4 to 25 fermions held together by a Coulomb-plus-linear potential in two dimensions

N identical fermions move in the two-dimensional continuum at zero total momentum, with H = Σpᵢ²/2m + Σv(rᵢⱼ) over all pairs and v(r) = r − 0.5/r. Units are ħ = m = 1. They have two spin states. Bound the bottom E of the spectrum when these hold 2 + 2, 4 + 1, 8 + 1 or 15 + 10 particles.

Bounds are rounded outwards (lower ones down, upper ones up), with each boson energy in the summary rounded up. Gaps come from the printed numbers.

Pairs. At zero total momentum H is the sum over pairs of ap² + v with a = 2/N (Hall–Post), so an even pair is above that operator's lowest even level, and an odd pair above its lowest odd one. Even pairs outnumber odd ones by at most Σ(column − row) over the Young diagram whose columns are the spin populations.
Stars. H is also half the sum, over each choice of a central particle, of the others moving independently around it in ap² + v with a = 1/(N − 1) (Lévy-Leblond). They must fill its levels by Pauli's rule. Let Fₙ be the sum of the lowest n states; labels such as 1p count the levels within a partial wave. A spin state with n particles then contributes [(N − n)Fₙ + nFₙ₋₁]/2.
Upper bounds come from determinants of oscillator orbitals, the lowest being exp(−r²/2s), filled in the order x, y, xx, xy, …. With Q quanta, their internal kinetic energy is (Q + (N − 1))/2s, and their potential energy is a sum of Talmi integrals Iₖ, the means of v in the densities r²ᵏ exp(−r²/2s). As v is concave in r², any tangent α + λr² lies above it, and that solvable problem bounds E from the same side (envelope theory).

N = 2 + 2. At a = 1/2 the even and odd levels are at least 0.254 and 1.863. The diagram gives 0, so at least 3 of the 6 pairs are odd, and E ≥ 3 × 0.254 + 3 × 1.863 ≥ 6.35. At a = 1/3 the lowest states are at or above −0.192 (1s) and 1.507 (1p ×2), so E ≥ 2 F₂ + 2 F₁ = 2 × 1.315 + 2 × (−0.192) ≥ 2.24. The determinant has Q = 2 and ⟨H⟩ = 2.5/s + (11/4)I₀ + (5/2)I₁ + (3/4)I₂. At s = 0.467, I₀, I₁, … ≈ −0.06052, 0.8262, 1.262, so ⟨H⟩ ≈ 5.35 + 2.85 and E ≤ 8.20. The tangent at r = 1.29 has α ≈ 0.06360 and λ ≈ 0.5041, so E ≤ 6α + 5√(8λ) ≤ 10.43.

N = 4 + 1. At a = 2/5 the even and odd levels are at least 0.017 and 1.664. The diagram gives −5, so on average at least 7.5 of the 10 pairs are odd, and E ≥ 2.5 × 0.017 + 7.5 × 1.664 ≥ 12.52. At a = 1/4 the lowest states are at or above −0.557 (1s), 1.268 (1p ×2) and 1.608 (2s), so E ≥ 0.5 F₄ + 2 F₃ + 2 F₁ = 0.5 × 3.587 + 2 × 1.979 + 2 × (−0.557) ≥ 4.63. The determinant has Q = 4 and ⟨H⟩ = 4/s + (19/8)I₀ + (15/2)I₁ − (17/8)I₂ + (9/4)I₃. At s = 0.448, I₀, I₁, … ≈ −0.09737, 0.7902, 1.222, 1.542, so ⟨H⟩ ≈ 8.93 + 6.57 and E ≤ 15.50. The tangent at r = 1.36 has α ≈ 0.1285 and λ ≈ 0.4670, so E ≤ 10α + 8√(10λ) ≤ 18.58.

N = 8 + 1. At a = 2/9 the even and odd levels are at least −0.724 and 1.172. The diagram gives −27, so on average at least 31.5 of the 36 pairs are odd, and E ≥ 4.5 × (−0.724) + 31.5 × 1.172 ≥ 33.66. At a = 1/8 the lowest states are at or above −1.760 (1s), 0.716 (1p ×2), 0.925 (2s), 1.439 (1d ×2) and 1.734 (2p ×2), so E ≥ 0.5 F₈ + 4 F₇ + 4 F₁ = 0.5 × 6.943 + 4 × 5.209 + 4 × (−1.760) ≥ 17.26. The determinant has Q = 14 and ⟨H⟩ = 11/s + (7/2)I₀ + (1967/64)I₁ − (439/16)I₂ + (1357/32)I₃ − (415/16)I₄ + (815/64)I₅. At s = 0.342, I₀, I₁, … ≈ −0.338613, 0.563641, 0.972442, 1.26846, 1.51073, 1.72041, so ⟨H⟩ ≈ 32.164 + 25.971 and E ≤ 58.14. The tangent at r = 1.39 has α ≈ 0.1554 and λ ≈ 0.4528, so E ≤ 36α + 22√(18λ) ≤ 68.41.

N = 15 + 10. At a = 2/25 the even and odd levels are at least −2.968 and 0.357. The diagram gives −140, so at least 220 of the 300 pairs are odd, and E ≥ 80 × (−2.968) + 220 × 0.357 ≥ −158.9. At a = 1/24 the lowest states are at or above −5.918 (1s), −0.233 (1p ×2), −0.153 (2s), 0.590 (1d ×2), 0.758 (2p ×2), 0.836 (3s), 1.064 (1f ×2), 1.245 (2d ×2) and 1.399 (3p ×2), so E ≥ 5 F₁₅ + 7.5 F₁₄ + 7.5 F₁₀ + 5 F₉ = 5 × 4.411 + 7.5 × 3.012 + 7.5 × (−1.941) + 5 × (−3.005) ≥ 15.0. The determinant has Q = 60 and ⟨H⟩ = 42/s + ⟨V⟩. At s = 0.165, ⟨H⟩ ≈ 254.55 + 76.11 and E ≤ 330.7. The tangent at r = 1.12 has α ≈ −0.1096 and λ ≈ 0.6244, so E ≤ 300α + 84√(50λ) ≤ 436.5.

Summary. The first bound puts every pair in the even level. The gap is between the best lower bound and the upper one, relative to the trial state's kinetic energy.
N | no Pauli rule | parity | stars | upper bound | gap
2 + 2 | 1.52 | 6.35 | 2.24 | 8.20 | 35% (parity)
4 + 1 | 0.17 | 12.52 | 4.63 | 15.50 | 33% (parity)
8 + 1 | −26.07 | 33.66 | 17.26 | 58.14 | 76% (parity)
15 + 10 | −890.4 | −158.9 | 15.0 | 330.7 | 124% (stars)
Subtracting the energy of a Gaussian state of as many bosons proves that antisymmetry costs at least 6.35 − 2.23 = 4.12 for N = 4, 12.52 − 1.60 = 10.92 for N = 5, 33.66 + 17.21 = 50.87 for N = 9 and 15.0 + 689.0 = 704.0 for N = 25.